The order of levels in a quadratic potential with a 1/r⁴ core in three dimensions

(a) A particle in three dimensions has H = −∇² + V with V = 2r² + 1/(4r⁴) (ħ²/2m = 1). Let E(n, ℓ) be the level with n radial nodes and angular momentum ℓ ≥ 0. Place E(1, 0) among the nodeless levels E(0, ℓ).
(b) As in (a), with V = 2r² + 1/(2r⁴).

Bounds are rounded outwards (lower ones down, upper ones up). Percentages come from the rounded numbers as printed.

(a) Sector ℓ = 0. Here ∇²ψ = ψ″ + 2ψ′/r, with weight r². The isotonic potential V₀ = 49r²/25 + 14/(25r²) has levels eₙ = (7/5)(4n + 19/5). Since
  r⁴(V − V₀ + 7/25) = r⁶/25 + 7r⁴/25 − 14r²/25 + 1/4 = (1/25)r²(r² − 1)² + (9/25)(r² − 5/6)² ≥ 0
min–max gives E(1, 0) ≥ 273/25 − 7/25 = 266/25.

Take φ = r^(4/3) e^(−5r²/6) and the orthogonal χ = (r² − 17/10)φ. Matrix elements are taken as (g, Hh) = ∫(g′h′ + Vgh). Averaging over the normalized φ², ⟨rⁿ⁺²⟩/⟨rⁿ⟩ = (3n + 17)/10, so ⟨1/r⁴⟩ = 20/11, ⟨1/r²⟩ = 10/11, ⟨r²⟩ = 17/10, ⟨r⁴⟩ = 391/100 and ⟨r⁶⟩ = 11339/1000. Then
  (φ, Hφ) = ⟨43r²/9 − 40/9 + 16/(9r²) + 1/(4r⁴)⟩ = 731/90 − 40/9 + 160/99 + 5/11 = 1897/330
  (φ, Hχ) = ⟨43r⁴/9 − 159r²/10 + 12 − 499/(180r²) − 17/(40r⁴)⟩ = 16813/900 − 2703/100 + 12 − 499/198 − 17/22 = 197/550
  (χ, Hχ) = ⟨43r⁶/9 − 1231r⁴/45 + 15409r²/300 − 4987/180 + 3859/(900r²) + 289/(400r⁴)⟩ = 487577/9000 − 481321/4500 + 261953/3000 − 4987/180 + 3859/990 + 289/220 = 66213/5500
  ‖χ‖² = ⟨r⁴ − 17r²/5 + 289/100⟩ = 391/100 − 289/50 + 289/100 = 51/50
The Ritz values solve (E − 1897/330)(E − 22071/1870) = 38809/308550, so E(0, 0) ≤ 49231/5610 − √((8491/2805)² + 38809/308550) < 5.73 and E(1, 0) ≤ 49231/5610 + √((8491/2805)² + 38809/308550) < 11.83.

Sector ℓ = 2, where ψ = r²f(r) times a harmonic and the weight is r⁶. Take f = φ = r^(1/4) e^(−3r²/4), so that f′/φ = 1/(4r) − 3r/2. Averaging over the normalized φ², ⟨rⁿ⁺²⟩/⟨rⁿ⟩ = (2n + 15)/6, so ⟨1/r⁴⟩ = 36/77, ⟨1/r²⟩ = 6/11 and ⟨r²⟩ = 5/2. Then
  kinetic = ⟨9r²/4 − 3/4 + 1/(16r²)⟩ = 45/8 − 3/4 + 3/88 = 54/11
  potential = ⟨2r² + 1/(4r⁴)⟩ = 5 + 9/77 = 394/77
and E(0, 2) ≤ 54/11 + 394/77 = 772/77 < 10.03.

Sector ℓ = 3, where ψ = r³f(r) times a harmonic and the weight is r⁸. Here H ≥ inf U with U = V + div W − W² and div W = W′ + 8W/r. For W = 7r/5,
  div W = 63/5 and W² = 49r²/25
  U = r²/25 + 63/5 + 1/(4r⁴)
  r⁴(U − 191/15) = r⁶/25 − 2r⁴/15 + 1/4 = (1/25)r²(r² − 2)² + (2/75)(r² − 3)² + 1/100 ≥ 0
so E(0, 3) ≥ 191/15 > 12.73.

So E(0, 2) < E(1, 0) < E(0, 3), with 10.64 ≤ E(1, 0) ≤ 11.83, a width of 20% of its numerical height above E(0, 0). Numerically (uncertified), E(1, 0) ≈ 11.674, E(0, 0) ≈ 5.630, E(0, 2) ≈ 10.023 and E(0, 3) ≈ 12.784.

(b) Sector ℓ = 0. Here ∇²ψ = ψ″ + 2ψ′/r, with weight r². The isotonic potential V₀ = 49r²/25 + 24/(25r²) has levels eₙ = (7/5)(4n + 21/5). Since
  r⁴(V − V₀ + 21/50) = r⁶/25 + 21r⁴/50 − 24r²/25 + 1/2 = (r² − 1)²(r²/25 + 1/2) ≥ 0
min–max gives E(1, 0) ≥ 287/25 − 21/50 = 553/50.

Take φ = r^(3/2) e^(−3r²/4) and the orthogonal χ = (r² − 2)φ. Averaging over the normalized φ², ⟨rⁿ⁺²⟩/⟨rⁿ⟩ = (n + 6)/3, so ⟨1/r⁴⟩ = 9/8, ⟨1/r²⟩ = 3/4, ⟨r²⟩ = 2, ⟨r⁴⟩ = 16/3 and ⟨r⁶⟩ = 160/9. Then
  (φ, Hφ) = ⟨17r²/4 − 9/2 + 9/(4r²) + 1/(2r⁴)⟩ = 17/2 − 9/2 + 27/16 + 9/16 = 25/4
  (φ, Hχ) = ⟨17r⁴/4 − 16r² + 57/4 − 4/r² − 1/r⁴⟩ = 68/3 − 32 + 57/4 − 3 − 9/8 = 19/24
  (χ, Hχ) = ⟨17r⁶/4 − 55r⁴/2 + 237r²/4 − 77/2 + 7/r² + 2/r⁴⟩ = 680/9 − 440/3 + 237/2 − 77/2 + 21/4 + 9/4 = 295/18
  ‖χ‖² = ⟨r⁴ − 4r² + 4⟩ = 16/3 − 8 + 4 = 4/3
The Ritz values solve (E − 25/4)(E − 295/24) = 361/768, so E(0, 0) ≤ 445/48 − √((145/48)² + 361/768) < 6.18 and E(1, 0) ≤ 445/48 + √((145/48)² + 361/768) < 12.37.

Sector ℓ = 2, where ψ = r²f(r) times a harmonic and the weight is r⁶. Take f = φ = √r·e^(−3r²/4), so that f′/φ = 1/(2r) − 3r/2. Averaging over the normalized φ², ⟨rⁿ⁺²⟩/⟨rⁿ⟩ = (n + 8)/3, so ⟨1/r⁴⟩ = 3/8, ⟨1/r²⟩ = 1/2 and ⟨r²⟩ = 8/3. Then
  kinetic = ⟨9r²/4 − 3/2 + 1/(4r²)⟩ = 6 − 3/2 + 1/8 = 37/8
  potential = ⟨2r² + 1/(2r⁴)⟩ = 16/3 + 3/16 = 265/48
and E(0, 2) ≤ 37/8 + 265/48 = 487/48 < 10.15.

Sector ℓ = 3, where ψ = r³f(r) times a harmonic and the weight is r⁸. Here H ≥ inf U with U = V + div W − W² and div W = W′ + 8W/r. For W = 7r/5,
  div W = 63/5 and W² = 49r²/25
  U = r²/25 + 63/5 + 1/(2r⁴)
  r⁴(U − 511/40) = r⁶/25 − 7r⁴/40 + 1/2 = (r² − 35/12)²(r²/25 + 7/120) + 13/3456 ≥ 0
so E(0, 3) ≥ 511/40 > 12.77.

So E(0, 2) < E(1, 0) < E(0, 3), with 11.06 ≤ E(1, 0) ≤ 12.37, a width of 21% of its numerical height above E(0, 0). Numerically (uncertified), E(1, 0) ≈ 12.199, E(0, 0) ≈ 6.082, E(0, 2) ≈ 10.133 and E(0, 3) ≈ 12.838.